CH₃ torsion in sarcosine: the A–E splitting

The CH₃ group of sarcosine (SMILES CNCC(=O)O), with the dihedrals C–C–N–C near 75°, O(terminal)–C–C–N near 10° and O–C–O–H near 0°, turns about its C–N bond. In cm⁻¹, on 2π-periodic functions,

H = −5.38 d²/dφ² + V, V = 980(1 − cos 3φ)/2 + 3(1 − cos 6φ)/2.

V was fitted to MP2/def2-TZVP energies along a relaxed scan, and F = 5.38 comes from the reduced moment of inertia; the rounded numbers define H.

H mixes the waves exp(imφ) only within a class of m modulo 3. Let E_A and E_E be the lowest levels for m ≡ 0 and m ≡ 1, and bound δ = E_E − E_A. All claims are about this model, not about experiment.

Bounds, including derived ones, are rounded outwards (lower ones down, upper ones up). Widths, ratios and the difference of two Ritz values come from the printed numbers.

With c = cos 3φ, V = 493 − 490c − 3c² ≥ 0. The positive function exp(bc) has local energy Hψ/ψ = V + 48.42(bc − b²(1 − c²)). At b = 2.13 that is 273.3233 − 386.8654c + 216.6767c², least at c = 0.893, so by Barta's inequality both levels are at least 100.64.

In plane waves the diagonal is 5.38m² + 491.5, and m is coupled to m ± 3 by −245 and to m ± 6 by −0.75. For E_E keep the 5 waves m = −5, −2, 1, 4, 7, whose diagonal entries are 626, 513.02, 496.88, 577.58, 755.12. The lowest eigenvector of this block is about (0.270, 0.561, 0.636, 0.426, 0.164), and gives E_E ≤ 116.4.

Since V ≥ 0 and E_E ≤ 116.4, on the omitted waves H − E_E is at least the diagonal matrix 5.38m² − 116.4, which is 227.92 at m = −8, 421.6 at m = 10, 534.58 at m = −11 and 792.82 at m = 13, and larger beyond. Eliminating them (a Schur complement) therefore takes at most Σₘ H_am H_mb/(5.38m² − 116.4) from the block, as a matrix in a and b. The corners lose 245²/227.92 + 0.75²/534.58 = 263.36 at m = −5 and 245²/421.6 + 0.75²/792.82 = 142.37 at m = 7; the off-diagonal entries beside them lose 0.806 and 0.436, and the diagonal loses 0.00247 at m = −2 and 0.00133 at m = 4. With 75.5 subtracted from its diagonal, the lowered block has the positive pivots 287.1, 227.1, 155.7, 113.9, 3.4. So E_E ≥ 75.5.

Keeping more waves of least |m| in each class gives (fewer than 3 do not bound δ, and are left out):

waves | E_A | E_E | δ | width/final δ | time
3 | [−1862, 169] | ≤ 172.2 | no bound | – | 5 ms
5 | [90.6, 114.7] | [75.5, 116.4] | [−40, 26] | 2100000 | 20 ms
7 | [105.8, 107.0] | [105.5, 107.3] | [−1.5, 1.5] | 96000 | 30 ms
9 | [106.350, 106.383] | [106.339, 106.400] | [−0.044, 0.050] | 3000 | 50 ms
11 | [106.35978, 106.36034] | [106.3596, 106.3609] | [−0.0008, 0.0012] | 64 | 60 ms
13 | [106.3599068, 106.3599126] | [106.359936, 106.359951] | [2.3×10⁻⁵, 4.5×10⁻⁵] | 0.70 | 90 ms
15 | [106.359907850, 106.359907888] | [106.35993923, 106.35993935] | [3.134×10⁻⁵, 3.150×10⁻⁵] | 0.0051 | 100 ms
17 | [106.35990785558, 106.35990785575] | [106.35993925305, 106.35993925358] | [3.139730×10⁻⁵, 3.139800×10⁻⁵] | 2.2×10⁻⁵ | 200 ms

With 3 waves the omitted floor, 134.5 at |m| = 5, is not above the rounded upper bound 172.2, so E_E has no Schur bound. Barta's bound misses E_A by 5.7, or 180000 times δ, and the Schur bound overtakes it with 7 waves. The two levels' brackets separate with 13 waves. The difference of two Ritz values is no bound: with 11 waves it is 0.00056. For sarcosine the splitting is 941.26 to 941.29 kHz, 5.84×10⁻⁶ of the free rotor's value 5.38 cm⁻¹.

Changing one thing at a time:

change | waves | E_A | δ | lower end/3.139730×10⁻⁵
CD₃ (F = 2.75) | 23 | [76.711, 76.712] | [2.035×10⁻⁸, 2.036×10⁻⁸] | 0.000648
CT₃ (F = 1.87) | 27 | [63.498, 63.499] | [8.712×10⁻¹¹, 8.713×10⁻¹¹] | 2.77×10⁻⁶
cos 6φ term dropped | 17 | [105.79, 105.80] | [3.21439×10⁻⁵, 3.21445×10⁻⁵] | 1.02
coefficient 980 lowered to 830 | 17 | [97.708, 97.709] | [0.0001156, 0.0001157] | 3.68
coefficient 980 raised to 1100 | 19 | [112.81, 112.82] | [1.178×10⁻⁵, 1.179×10⁻⁵] | 0.375

Without the term in cos 6φ H is Mathieu's operator with q = 980/48.42 ≈ 20.2396. The deep-well formula 290.52·√(2/π)·q^(3/4)·exp(−4√q) gives 3.384×10⁻⁵, which is 1.05 times the certified 3.21439×10⁻⁵.

Gaps and ratios use the printed bounds unless stated. Intermediate decimals and uncertified values are each rounded from full precision. The final splitting is the row with 17 waves.